Random isotopes in a harmonic honeycomb lattice with second neighbours: the zero-point energy

Atoms of mass 1 on the infinite honeycomb lattice with second neighbours (short bonds to first and long bonds to second neighbours) have one displacement x each. A site has 3 short bonds and 6 long bonds. A bond costs ½K(x_i − x_j)², with K = 4 (short) and 1 (long). Independently, with probability 1/2, each atom has its mass multiplied by 2.
Bound the quantum ground-state energy per atom, e, with ħ = 1.

Bounds and ranges, including those in percent, are rounded outwards (lower ends down, upper ends up). Gaps and other percentages come from the printed bounds.

Let ξ = 1 or 1/2 be the factor on an atom's inverse mass, so that ξ_k = ⟨ξᵏ⟩ = 3/4, 5/8, 9/16, 17/32. With D the force-constant matrix in mass-weighted coordinates, e = ½ tr √D per atom. This is 2.054682 to 2.054713 if every ξ = 1, and 1.452880 to 1.452901 if every ξ = 1/2. It is jointly concave in the ξ's and, as a trace norm, jointly convex in their square roots. By Jensen's inequality, the uniform crystal with ξ = 3/4 gives e ≤ 1.77944, and that with ξ = 0.7285 ≤ ⟨√ξ⟩² gives e ≥ 1.75371. The latter is also the energy of two pure domains, up to rounding, and in that form e ≥ 1/2 × 2.054682 + 1/2 × 1.452880 ≥ 1.75378.

At most μ₀ = 1 mode per atom can have ω > 0. The moments μ_k = tr Dᵏ per atom are sums over closed walks on the atoms. Staying has the weight 18/m, and stepping along a bond −K/m. Using one atom j times brings a factor ξ_j:
μ₁ = 18ξ₁ = 27/2
μ₂ = 324ξ₂ + 54ξ₁² = 1863/8
μ₃ = 5832ξ₃ + 2916ξ₁ξ₂ − 300ξ₁³ = 72333/16
μ₄ = 104976ξ₄ + 69984ξ₁ξ₃ + 35766ξ₂² − 17316ξ₁²ξ₂ + 1752ξ₁⁴ = 2999385/32

Now 2e sums ω over the modes, and μ_k sums ω²ᵏ. By Hölder's inequality, e ≤ ½√(μ₀μ₁) ≤ 1.8372 and e ≥ ½√(μ₁³/μ₂) ≥ 1.6252. Polynomials that are nonnegative for ω ≥ 0 and have no odd power beyond ω, summed over the modes, do better:
(ω − 3)²(ω − 5)²(ω² + 16ω + 79) = ω⁶ − 83ω⁴ + 3811ω² − 15360ω + 17775 ≥ 0, so 30720e ≤ 17775μ₀ + 3811μ₁ − 83μ₂ + μ₃, or e ≤ 1.7714.
ω(ω − 3)²(ω − 5)²(79ω³ + 1264ω² + 7201ω + 15360) = 79ω⁸ − 5597ω⁶ + 145549ω⁴ − 2066175ω² + 3456000ω ≥ 0, so 6912000e ≥ 2066175μ₁ − 145549μ₂ + 5597μ₃ − 79μ₄, or e ≥ 1.7211.

Such polynomials with n double roots need the moments up to μ_2n, and the best roots are Gauss nodes. The moments are exact, from an expansion in the fluctuations of ξ with the listed number of terms.
n | μ_2n/μ_(2n−1) | terms | e ≥ | e ≤ | gap/upper bound | seconds from n − 1 to n
2 | 20.7 | 905 | 1.727 | 1.768 | 2.3% | 0.007
3 | 22.1 | 9576 | 1.7439 | 1.7591 | 0.86% | 0.02
4 | 22.8 | 91228 | 1.7497 | 1.7567 | 0.40% | 0.3
5 | 23.2 | 826358 | 1.75201 | 1.75581 | 0.22% | 3
The moments haven't caught up with the lower bound from uniform crystals, and 1.75378 ≤ e ≤ 1.75581.

The random mixture lies at most 0.12% above two pure domains. At other probabilities, with n = 4 or the domains for the lower bound:
probability | μ₁ | μ₂ | e ≥ | e ≤ | excess over domains
0.1 | 17.1 | 348.435 | 1.99450 (domains) | 1.99629 | at most 0.090%
0.25 | 15.75 | 304.59375 | 1.90423 (domains) | 1.90664 | at most 0.13%
0.75 | 11.25 | 162.84375 | 1.60333 (domains) | 1.60616 | at most 0.18%
0.9 | 9.9 | 121.635 | 1.51306 (domains) | 1.51530 | at most 0.15%